Bose–Hubbard model on the hexagonal diamond lattice at fixed chemical potential: moment bootstrap

Each site of the infinite hexagonal diamond lattice (puckered honeycomb layers, joined by axial bonds) holds any number of bosons, n = b†b. A site has 3 layer bonds and 1 axial bond.
H = −Σ_layer (b_i†b_j + h.c.) − Σ_axial (b_i†b_j + h.c.) + 10 Σ n_i(n_i − 1) − 10 Σ n_i.
Bound e, the lowest energy per site over all particle numbers.

Bounds and proved ranges are rounded outwards (lower ends down, upper ends up). Gaps come from the rounded bounds.

For a first lower bound, dropping (b_i − b_j)†(b_i − b_j) ≥ 0 from every bond leaves 10n(n − 1) − 14n on each site. For n = 0, 1, 2, … this convex function starts 0, −14, −8, 18, so e ≥ −14.

Trial states give the upper bounds −10.101 from a mean-field product with ⟨n⟩ = 1.04 and |⟨b⟩| = 0.53; −10.196 from a product of clusters of 4 sites. A pair gas starts from n = 1 everywhere, with energy −10. Exciting a bond to the normalized first-order correction to its two sites costs Δ = 20, with matrix element τ = 2 on layer and axial bonds. Let ψ be the square root of a distribution that excites disjoint bonds with weight y² each, y = 0.094. As ψ ≥ 0 and no off-diagonal element of H is positive, other hops can be dropped, and a bond that is excited with probability w adds at most w(Δ − 2τ/y). The monomer–dimer recursion gives w ≥ 0.008326. With 3/2 and 1/2 bonds per site that adds at most −0.375, so e ≤ −10.375.

The bootstrap works with the moments of a large periodic lattice's ground state, which stays a ground state when averaged over the space group, complex conjugation and the global phase. Let 1 be a neighbour of site 0 across a layer bond and 2 be a neighbour across an axial bond, and average over the choices. Then
e = −10⟨n⟩ + 10⟨b†²b²⟩ − 3⟨b₀†b₁⟩ − ⟨b₀†b₂⟩.
Minimizing this under constraints that the ground state obeys gives a lower bound. For any operators O, the matrix ⟨O†O′⟩ is positive (positivity), and ⟨[H, O]⟩ = 0 (stationarity). As no O can lower the energy, the matrix G(O, O′) = ½⟨O†[H, O′] + O′†[H, O]⟩ is positive too (stability). For example,
G(b, b) = 10⟨n⟩ − 20⟨b†²b²⟩ + 3⟨b₀†b₁⟩ + ⟨b₀†b₂⟩
G(b†, b†) = −10 + 30⟨n⟩ + 20⟨b†²b²⟩ − 3⟨b₀†b₁⟩ − ⟨b₀†b₂⟩
G(n, n) = 3⟨b₀†b₁⟩ + ⟨b₀†b₂⟩
G(b², b²) = −40⟨b†³b³⟩ + 6⟨b₀†²b₀b₁⟩ + 2⟨b₀†²b₀b₂⟩
G(b†b², b†b²) = −10⟨b†²b²⟩ − 50⟨b†³b³⟩ − 20⟨b†⁴b⁴⟩ + 6⟨b₀†²b₀b₁⟩ + 2⟨b₀†²b₀b₂⟩ + 3⟨b₀†³b₀²b₁⟩ + ⟨b₀†³b₀²b₂⟩
G(b†², b†²) = 240⟨n⟩ + 240⟨b†²b²⟩ + 40⟨b†³b³⟩ − 12⟨b₀†b₁⟩ − 4⟨b₀†b₂⟩ − 6⟨b₀†²b₀b₁⟩ − 2⟨b₀†²b₀b₂⟩
G(b, b†b²) = −10⟨b†²b²⟩ − 20⟨b†³b³⟩ + 3⟨b₀†²b₀b₁⟩ + ⟨b₀†²b₀b₂⟩

The first rung is positivity for the operators 1, b₀², b₀³, and b, b† and n on site 0 and its 4 neighbours. Later rungs add stationarity and stability, which grow with the moments in use, and these groups of operators with their adjoints (not counting any that the first rung has):
hops (8 operators): b_i†b_j, n_j on bonds at site 0
far (24 operators): b within two steps
two-step (36 operators): b_i†b_k for two-step paths that contain site 0
cubics (42 operators): b_i, n_i b_i, n_i b_j, b_i†b_j² on the hops' bonds
pairs (17 operators): b_i², b_i b_j there
quartics (25 operators): b_i†²b_i², b_i†²b_i b_j, n_i n_j there
integers: ⟨O†(n₀ − m)(n₀ − m − 1)O′⟩ is positive, for m = 0…3 and O of degree 2 or less
Each dual certificate is checked in interval arithmetic. Its residual is controlled by a priori bounds ⟨b†ᵏbᵏ⟩ ≤ 1.7, 1.2, 0.38, 0.21, … for k = 1, 2, …, which follow from G(bᵏ, bᵏ) ≥ 0.

Each row keeps the earlier constraints. Where there was a choice, the first column shows the gap that each candidate would leave, and the best was taken. Gaps to −10.375 are relative to the size of the best trial state's retained hopping energy, which is 0.709.
gap if added | added | moments | largest matrix | e ≥ | gap | seconds (other candidates excluded)
– | first rung | 11 | 6 | −14.401 | 568% | 0.03
– | stationarity and stability | 22 | 6 | −14.401 | 568% | 0.03
hops 100%, far 568%, two-step 329%, cubics 129%, pairs 568%, quartics 387%, integers 511% | hops | 87 | 14 | −11.084 | 100% | 0.06
far 100%, two-step 67%, cubics 80%, pairs 95%, quartics 50%, integers 100% | quartics | 193 | 39 | −10.731 | 50% | 0.1
far 50%, two-step 39%, cubics 45%, pairs 50%, integers 49% | two-step | 325 | 75 | −10.649 | 39% | 0.3
far 37%, cubics 33%, pairs 38%, integers 37% | cubics | 551 | 75 | −10.607 | 33% | 1
far 26%, pairs 33%, integers 31% | far | 740 | 75 | −10.559 | 26% | 2
pairs 26%, integers 24% | integers | 754 | 75 | −10.546 | 24% | 3
– | pairs | 754 | 75 | −10.546 | 24% | 3
The last rung has 89 stationarity equations. Its gap is 91% without stability, 55%* without quartics, 35% without cubics, 33% without hops, 31% without far, 31% without two-step, 26% without integers, 26% without stationarity and still 24% without pairs. An asterisk means that the solver stalled short of the optimum, and the entry is the best that was certified with those constraints or some of them.

Some optimal moments of the first and last rungs follow. They are uncertified, and quantities at an optimum use their unrounded values. Extremizing a moment on the last rung, with the energy held below the best trial state's, proves a range for it. A dash marks a first-rung moment that isn't in e.
moment | first rung | last rung | proved range
⟨n⟩ | 1.20 | 1.03 | 0.97 to 1.10
⟨b†²b²⟩ | 0.24 | 0.11 | 0.03 to 0.26
⟨b₀†b₁⟩ | 1.20 | 0.36 | 0.16 to 0.53
⟨b₀†b₂⟩ | 1.20 | 0.36 | 0.11 to 0.54
⟨n₀n₁⟩ | – | 1.03 | 0.93 to 1.18
⟨b†³b³⟩ | – | 0.0012 | 0.0000 to 0.0060
At the last optimum, G(b, b†b²)² ≤ G(b, b) G(b†b², b†b²) reads 0.286² ≤ 9.40 × 0.583. The bounds leave open whether the density is exactly 1. In all, −10.546 ≤ e ≤ −10.375.

With stationarity, stability, hops, quartics and two-step added, at other chemical potentials:
coefficient of Σ n | e ≥ | trial state's e | ⟨n⟩
0 | −1.53 | −1.26 | 0.38 to 0.82
−5 | −5.78 | −5.37 | 0.77 to 1.05
−15 | −16.31 | −15.83 | 1.04 to 1.52
−20 | −23.68 | −22.98 | 1.33 to 1.85